The three lowest ³Pᵉ levels of C⁴⁺, with all forces screened at κ = 0.01

Two electrons move in continuous space around a fixed nucleus of charge 6. In atomic units,
H = p₁²/2 + p₂²/2 − 6exp(−0.01r₁)/r₁ − 6exp(−0.01r₂)/r₂ + exp(−0.01r₁₂)/r₁₂.
The ³Pᵉ sector has L = 1, even parity and antisymmetry in the positions of 1 and 2. It has no s orbitals, so its continuum starts at E∞, the screened 2p energy of C⁵⁺. Enclose its lowest levels E₁ ≤ E₂ ≤ E₃, relative to the binding energies Bₖ = E∞ − Eₖ, taking the bound on E₄ from a homotopy.

Bounds and the final ranges are rounded outwards (lower ends down, upper ends up), but Ritz values along the path to the nearest. Gaps, shortfalls and margins come from the printed numbers, unless stated otherwise.

The start. Dropping exp(−0.01r₁₂)/r₁₂ leaves H(0), two electrons in −6exp(−0.01r)/r. Counting nodes in interval arithmetic gives −4.440249174 ≤ E∞ ≤ −4.440249173. Every other orbital with l ≥ 1 lies above −2.0, and twice that exceeds E∞, so below E∞ one electron stays in 2p. Screening raises a level by between 0 and 0.06:
orbital | Coulomb | screened ≥ | Coulomb + 0.06
2p | −4.50000 | −4.44025 | −4.44000
3p | −2.00000 | −1.94067 | −1.94000
4p | −1.12500 | −1.06619 | −1.06500
5p | −0.72000 | −0.66180 | −0.66000
6p | −0.50000 | −0.44257 | −0.44000
7p | −0.36735 | −0.31085 | −0.30735
8p | −0.28125 | −0.22580 | −0.22125
9p | −0.22222 | −0.16788 | −0.16222
10p | −0.18000 | −0.12690 | −0.12000
Adding E∞, the lowest ³Pᵉ levels of H(0) are at least −8.8805 (2p²), −6.3810 (2p3p), −5.5065 (2p4p), −5.1021 (2p5p), −4.8829 (2p6p), −4.7511 (2p7p), −4.6661 (2p8p), −4.6082 (2p9p) and −4.5672 (2p10p).

The homotopy. H(t) = H(0) + t exp(−0.01r₁₂)/r₁₂ increases with t, so a lower bound on a level holds for all later t. Each step picks a t at which level j is still under the known bound ρ on level j + 1, and bounds level j by Temple's inequality, Eⱼ ≥ ⟨H⟩ − σ²/(ρ − ⟨H⟩), for a function of 111 terms with variance σ². It starts from H(0)'s level 6, and rounds each bound down:
t | known | ⟨H(t)⟩ | σ² | new
0.965 | E₆ ≥ −4.7511 | −4.75312 | 3.77e-6 | E₅ ≥ −4.755
1 | E₅ ≥ −4.755 | −4.90725 | 6.90e-6 | E₄ ≥ −4.9073
So the index falls from 6 to 4, and that level's Ritz value at t = 1 is −4.9073.

The lowest Ritz values along the path, in the homotopy's space of 111 terms:
t | E₁ | E₂ | E₃ | E₄ | E₅
0 | −8.8805 | −6.3809 | −5.5064 | −5.1020 | −4.8828
0.25 | −8.6394 | −6.2410 | −5.4264 | −5.0506 | −4.8473
0.5 | −8.4031 | −6.1059 | −5.3490 | −5.0009 | −4.8131
0.75 | −8.1717 | −5.9754 | −5.2743 | −4.9532 | −4.7803
1 | −7.9452 | −5.8496 | −5.2024 | −4.9073 | −4.7488

Temple and Lehmann. Take the bound on E₄ as ρ = −4.9073. No level lies between E₃ and ρ, so (H − E₃)(H + 4.9073) ≥ 0. Any ψ with ⟨H⟩ < −4.9073 and variance σ² then gives E₃ ≥ ⟨H⟩ − σ²/(−4.9073 − ⟨H⟩). Temple's bound uses the third Rayleigh–Ritz function, and Lehmann's the function that maximizes the right-hand side, among
ψ = AP(Ω) exp(−3r₁ − 1.6r₂) + AP(Ω − 2) exp(−4.5r₁ − 4.5r₂) − (1 ↔ 2),
where wⱼ = xⱼ + iyⱼ, A = w₁z₂ − z₁w₂, and each P(n) is any polynomial of degree n in r₁, r₂, r₁₂ (absent for n < 0). The table gives the Ritz upper bound, that function's variance, the two lower bounds, and the gap from Lehmann to Ritz.
Ω | terms | Ritz | σ² | Temple | Lehmann | gap/B₃ | seconds
1 | 4 | −3.00 | 7.71 | – | – | – | 0.08
2 | 11 | −5.11 | 0.335 | −6.8 | −5.74 | 0.83 | 0.2
3 | 23 | −5.197 | 0.0261 | −5.288 | −5.211 | 0.018 | 0.4
4 | 42 | −5.20219 | 0.00221 | −5.2097 | −5.20293 | 9.7e-4 | 0.8
5 | 69 | −5.202405 | 7.13e-5 | −5.20265 | −5.202449 | 5.8e-5 | 2
6 | 106 | −5.2024103 | 3.91e-6 | −5.202424 | −5.2024144 | 5.4e-6 | 3
7 | 154 | −5.20241046 | 2.54e-7 | −5.20241133 | −5.20241096 | 6.6e-7 | 6
Up to Ω = 1 the Ritz value exceeds −4.9073, so no lower bound is given. At Ω = 3, by the unrounded values, Lehmann gives up about 0.0044 in ⟨H⟩ to cut σ² from 0.0261 to 0.00495. Interval arithmetic certifies −5.20241096 ≤ E₃ ≤ −5.20241046, and the upper bound gives the scale B₃ ≈ 0.7622.

A certificate of 10 terms:
ψ = (1 − 0.91r₂ − 0.073r₁ − 0.038r₂r₁₂ + 0.0081r₁r₂² + 0.013r₂²r₁₂ + 0.027r₂⁴) A exp(−3r₁ − 1.6r₂) + (−1.5r₂² − 1.1r₁r₂ + 1.5r₂r₁₂) A exp(−4.5r₁ − 4.5r₂) − (1 ↔ 2)
has ⟨H⟩ ≈ −5.2002 and σ² ≈ 0.00494. Subtracting 0.00494/0.2929 gives E₃ ≥ −5.218, which is 0.020 B₃ short of the upper bound. Refitting without each term in turn, with unrounded coefficients, multiplies the shortfall by 24, 29, 1.9, 1.4, 1.3, 1.2, 46, 1.5, 1.7, 3.3.

What mattered for E₃. With the space at Ω = 6 restricted in one way at a time, the unrounded bounds lie this far from the unrounded Ritz value at Ω = 7, in units of B₃:
restriction | terms | Ritz above | Lehmann below
full space | 106 | 1.9e-7 | 5.1e-6
without exp(−4.5r₁ − 4.5r₂) | 84 | 3.3e-6 | 1.8e-4
no r₁₂ in P | 37 | 0.0015 | 0.014
even powers of r₁₂ in P | 64 | 4.7e-5 | 0.0059
P linear in r₁₂ | 64 | 1.1e-5 | 0.0010
P quadratic in r₁₂ | 83 | 3.8e-7 | 4.1e-5

Level 2. The lower bound on E₃, rounded down, now serves as ρ = −5.203, with
ψ = AP(Ω) exp(−3r₁ − 2.2r₂) + AP(Ω − 2) exp(−4.5r₁ − 4.5r₂) − (1 ↔ 2).
Ω | terms | Ritz | σ² | Temple | Lehmann | gap/B₂ | seconds
1 | 4 | −5.706 | 0.4495 | −6.60 | −6.51 | 0.57 | 0.1
2 | 11 | −5.844 | 0.0421 | −5.910 | −5.859 | 0.011 | 0.2
3 | 23 | −5.84937 | 0.00269 | −5.8536 | −5.85024 | 6.2e-4 | 0.3
4 | 42 | −5.849602 | 1.10e-4 | −5.84978 | −5.849688 | 6.1e-5 | 0.9
5 | 69 | −5.849607 | 1.01e-5 | −5.849623 | −5.849618 | 7.8e-6 | 2
6 | 106 | −5.84960723 | 1.03e-6 | −5.8496089 | −5.8496085 | 9.0e-7 | 4
At Ω = 2, by the unrounded values, Lehmann gives up about 0.0062 in ⟨H⟩ to cut σ² from 0.0421 to 0.0132. So −5.8496085 ≤ E₂ ≤ −5.84960723, and the upper bound gives the scale B₂ ≈ 1.409.

A certificate of 9 terms:
ψ = (1 − 0.12r₁ + 0.31r₁₂ − 0.7r₂² − 0.33r₂r₁₂ + 0.036r₂²r₁₂ − 0.043r₂⁴) A exp(−3r₁ − 2.2r₂) + (0.49 + 1.6r₂) A exp(−4.5r₁ − 4.5r₂) − (1 ↔ 2)
has ⟨H⟩ ≈ −5.84883 and σ² ≈ 0.00352. Subtracting 0.00352/0.64583 gives E₂ ≥ −5.8543, which is 0.0033 B₂ short of the upper bound. Refitted without each term in turn, the shortfall grows by factors of 20, 1.9, 6.0, 14, 2.7, 1.1, 2.7, 5.1, 2.0.

Where the slack in E₂ is. By quadrature, each range of the larger distance holds these shares of the Ritz function's probability and variance:
max(r₁, r₂) | probability at Ω = 5 | σ² at Ω = 2 | σ² at Ω = 5
below 0.3 | < 0.1% | 12.5% | 5.1%
0.3 to 0.9 | 10.3% | 46.2% | 42.7%
0.9 to 3 | 66.8% | 31.2% | 48.0%
3 to 6 | 22.8% | 10.1% | 3.6%
above 6 | 0.1% | < 0.1% | 0.6%

Level 1. The lower bound on E₂, rounded down, now serves as ρ = −5.85, with
ψ = AP(Ω) exp(−3r₁ − 3r₂) + AP(Ω − 2) exp(−6.6r₁ − 6.6r₂) − (1 ↔ 2).
Ω | terms | Ritz | σ² | Temple | Lehmann | gap/B₁ | seconds
0 | 1 | −7.90 | 0.231 | −8.02 | −8.02 | 0.034 | 0.03
1 | 3 | −7.9428 | 0.0266 | −7.956 | −7.9506 | 0.0022 | 0.06
2 | 8 | −7.94513 | 0.00172 | −7.94596 | −7.94582 | 2.0e-4 | 0.2
3 | 16 | −7.94518 | 3.27e-4 | −7.94534 | −7.94531 | 3.7e-5 | 0.4
5 | 47 | −7.9451905 | 1.10e-5 | −7.9451958 | −7.9451939 | 9.7e-7 | 2
So −7.9451939 ≤ E₁ ≤ −7.9451905, and the upper bound gives the scale B₁ ≈ 3.505.

A certificate of 8 terms:
ψ = (1 + 0.18r₁₂ + 0.2r₂² − 0.1r₁r₂ + 0.18r₂r₁₂ − 0.085r₁₂² − 0.072r₂²r₁₂ + 0.015r₁₂³) A exp(−3r₁ − 3r₂) − (1 ↔ 2)
has ⟨H⟩ ≈ −7.944700 and σ² ≈ 0.00170. Subtracting 0.00170/2.0947 gives E₁ ≥ −7.94552, which is 9.4e-5 B₁ short of the upper bound. Refitted without each term in turn, the shortfall grows by factors of 710, 17, 14, 6.5, 4.1, 5.0, 2.4, 2.2.

Uncertified moments of three trial functions for E₁, where a cusp is the mean logarithmic slope of ψ/A at contact:
function | Ritz, Ω = 2 | Lehmann, Ω = 2 | Ritz, Ω = 5
⟨r₁⟩ = ⟨r₂⟩ | 0.8886 | 0.8890 | 0.8886
⟨r₁₂⟩ | 1.303 | 1.303 | 1.303
⟨1/r₁₂⟩ | 0.9065 | 0.9064 | 0.9064
cusp in r₁ (Kato's value: −3) | −3.005 | −3.008 | −2.992
cusp in r₁₂ (Kato's value: 0.25) | 0.195 | 0.212 | 0.247

What the starting level buys:
start at t = 0 | steps in t | E₄ ≥ | margin over E₃'s upper bound, in B₃
E₄ ≥ −5.1021 | none | −5.1021 | 0.13
E₅ ≥ −4.8829 | 1 | −4.9076 | 0.39
E₆ ≥ −4.7511 | 0.965, 1 | −4.9073 | 0.39
E₇ ≥ −4.6661 | 0.85, 1, 1 | −4.9073 | 0.39
E₈ ≥ −4.6082 | 0.765, 1, 1, 1 | −4.9073 | 0.39
E₉ ≥ −4.5672 | 0.7, 1, 1, 1, 1 | −4.9073 | 0.39

What follows. One unit of energy is about 27.211 eV, and the approximate values come from the lower ends. The last 2 columns show how far each lower bound falls short of the best upper one, divided by that level's scale.
k | Bₖ | ≈ Bₖ in eV | H(0) | Lehmann
1 | 3.5049413 to 3.5049448 | 95.4 | 0.27 | 9.7e-7
2 | 1.40935805 to 1.40935933 | 38.4 | 0.38 | 9.0e-7
3 | 0.76216128 to 0.76216179 | 20.7 | 0.40 | 6.6e-7
The fourth ³Pᵉ level is bound by at most 0.47.